Casimir inequalities for the spin-1 Heisenberg chain of edge-sharing pentagons

Each cell n ∈ ℤ has spins aₙ, bₙ and cₙ of length 1 (ħ = 1), and

H = Σₙ [−4 aₙ·bₙ₊₁ + 2 (bₙ·cₙ + cₙ·aₙ₊₁) + aₙ·bₙ].

Bound the ground-state energy per cell, e, in exact rationals by adding angular momenta.

Bounds and percentage ranges are rounded outwards (lower ends down, upper ends up). The gap and percentages come from the printed bounds.

Averaged over n, let x = ⟨aₙ·bₙ₊₁⟩, y = ⟨bₙ·cₙ + cₙ·aₙ₊₁⟩/2 and z = ⟨aₙ·bₙ⟩, so that e = −4x + 4y + z. A block here is two groups of spins, with one coupling inside each and one between them. The pairs in a group of total length A add up to [A(A + 1) − Σs(s + 1)]/2, and groups of lengths A ≥ B have a scalar product in [−B(A + 1), AB]. A block's lowest level, averaged over its images under the lattice's symmetries, is a linear inequality on the means, and a linear program combines these.

Single bonds give x ≤ 1, y ≥ −2 and z ≥ −2, so e ≥ −4 − 8 − 2 = −14.

Blocks of three spins:
- c₁·(b₁ + a₂) ≥ −1×(2 + 1), so y ≥ −3/2 (the last optimum had −2).
- b₁·(a₁ + c₁) ≥ −1×(2 + 1), so y + z ≥ −3 (was −4).
Then e = −4x + 3y + (y + z) ≥ −4 − 9/2 − 3 = −23/2 = −11.5. An optimal point is x = 1, y = −3/2, z = −3/2. Such blocks of four, five or six gain nothing in x, y and z alone.

All two-group blocks of up to six among nine consecutive spins (ordered a₁, b₁, c₁, a₂, …), with 16 unknowns, stay at −23/2.

From above, take products of blocks in which two groups at full length are coupled to their least total spin. The projection theorem gives the moments, and a bond between blocks has their product. Periods of 1, 2 and 3 cells were searched.
- Single spins, repeated every two cells: point a₁, c₁, b₂ up and b₁, a₂, c₂ down. Then x = 1, y = −1 and z = −1, so e ≤ −9.
- Pairs: nothing lower was found.
- Up to five spins: nothing lower was found.

Numerically, locally translation-invariant density matrices on 7 spins certify e ≥ −10.710 (0.6 s for the best cluster tried), and a matrix-product state of bond dimension 32 certifies e ≤ −10.302 (2 s). The gap between the rational bounds −23/2 and −9 is 2.50, about 24% of |e| ≈ 10.302. By the numerical bounds, the rational lower bound's own error is 31 to 48% of that gap.

The matrix-product state has x = 0.930, y = −1.367 and z = −1.113 (uncertified). Its excess over −23/2, which includes its own error, is the sum of each inequality's slack times its multiplier:

inequality | slack | multiplier | product
x ≤ 1 | 0.070 | 4 | 0.280
y ≥ −3/2 | 0.133 | 3 | 0.399
y + z ≥ −3 | 0.520 | 1 | 0.520

These products, from the rounded means, add up to 1.199.

With coupling J on the z bonds, e = −4x + 4y + Jz. The inequalities above give:

J | optimal x, y, z | e ≥
0 to 4 | 1, −3/2, −3/2 | −10 − (3/2)J
4 to 16 | 1, −1, −2 | −8 − 2J